Effective mass along ∇z from the ground state's density, in a hexagonal lattice with space group P3m1

In the infinite continuum, H = −∇² + (∇²√ρ)/√ρ has ground state √ρ, where

ρ = 1 − 0.3 C₁ − 0.1 C₂
C₁ = cos z
C₂ = sin(x + z) − sin(y − z) − sin(x − y − z)

The coordinates are the phases of the reciprocal basis vectors, in which ∇² = ∂x² + ∂x∂y + ∂y² + 0.25∂z². For small k along ∇z the lowest band is φ|k|². Bound φ = m/m*, which is also a mean-field condensate's superfluid fraction at this density.

Bounds are rounded outwards (lower ones down, upper ones up). Percentages come from the printed numbers.

For periodic u, the state √ρ exp(iκ(z + u)) has energy κ²J, where J = ⟨ρ|∇(z + u)|²⟩ is a mean over the cell. The best u is exact to order κ², so φ = min J/0.25. Subdividing the cell proves 0.42 ≤ ρ ≤ 1.58, so φ ≥ 0.42. By Cauchy–Schwarz, any conserved current also gives a lower bound. A uniform one gives φ ≥ 1/⟨1/ρ⟩ ≥ 0.93, and straight streamlines (Leggett) the mean of each line's harmonic mean, φ ≥ 0.93. At fixed z, ρ averages to 1 − 0.3 cos z, so the best u(z) gives the harmonic mean of that, φ ≤ 0.954.

Any u has a residual r = ∇·ρ∇(z + u), and correcting it would lower J by exactly ⟨r (−∇·ρ∇)⁻¹ r⟩. Replacing ρ there by its extremes puts the minimum between J − R/0.42 and J − R/1.58, where R = ⟨r (−∇²)⁻¹ r⟩. These seven waves are needed, with −∇²f = tf:

wave | t | mean square
f₁ = sin z | 0.25 | 1/2
f₂ = cos(x + z) + cos(y − z) + cos(x − y − z) | 1.25 | 3/2
f₃ = cos x + cos y + cos(x − y) | 1 | 3/2
f₄ = sin 2z | 1 | 1/2
f₅ = cos(x + 2z) + cos(y − 2z) + cos(x − y − 2z) | 2 | 3/2
f₆ = sin(x − 2z) − sin(y + 2z) − sin(x − y + 2z) | 2 | 3/2
f₇ = sin(2x + 2z) − sin(2y − 2z) − sin(2x − 2y − 2z) | 5 | 3/2

∇z·∇C₁ = −0.25 f₁ and ∇z·∇C₂ = 0.25 f₂. So u = 0 has r = 0.075 f₁ − 0.025 f₂ and R = 0.075²×(1/2)/0.25 + 0.025²×(3/2)/1.25 ≈ 0.01200, giving 0.885 ≤ φ ≤ 0.970, which gains nothing from below. Next vary u in f₁ and f₂.

−∇·(C₁∇f₁) = (1/4) f₄
−∇·(C₂∇f₁) = −(1/4) f₅
−∇·(C₁∇f₂) = (1/2) f₃ + (3/4) f₅
−∇·(C₂∇f₂) = −f₆ + (5/4) f₇

With coefficients c₁ and c₂, J = 0.25 − 0.075 c₁ + 0.075 c₂ + 0.125 c₁² + 1.875 c₂². Near its minimum, u = 0.3 f₁ − 0.02 f₂ has J ≈ 0.23800 and
r = −0.003 f₃ + 0.0225 f₄ − 0.012 f₅ + 0.002 f₆ − 0.0025 f₇.
Then R ≈ 0.000380 (its largest parts being 67% from f₄, 28% from f₅ and 3.6% from f₃), so 0.9483 ≤ φ ≤ 0.9511. The best u has the symmetry of ∇z·∇ρ, and all such waves up to a cutoff give:

symmetrized waves in u | J/0.25 ≤ | φ ≥ | φ ≤ | width/(1 − φ) | time
10 with t ≤ 1.25 | 0.95091 | 0.94971 | 0.95060 | 1.8% | 1 ms
29 with t ≤ 4 | 0.950368 | 0.950337 | 0.950360 | 0.046% | 6 ms
69 with t ≤ 8 | 0.95035207 | 0.95035178 | 0.95035200 | 0.00044% | 2 ms

So 1.05224169 ≤ m*/m ≤ 1.05224194. Second order in ρ − 1 gives 1 − 0.01200/0.25, which is provably too high, by about 3.3% of 1 − φ. Along ∇x, φ lies in [0.9936, 0.9937], so that direction is lighter.

Changing the modulation gives:

ρ | second order | certified φ
1 − 0.15 C₁ − 0.05 C₂ | 0.9880 | [0.9879, 0.9880]
1 − 0.1 C₂ | 0.9970 | [0.9969, 0.9970]
1 − 0.3 C₁ | 0.9550 | [0.9539, 0.9540]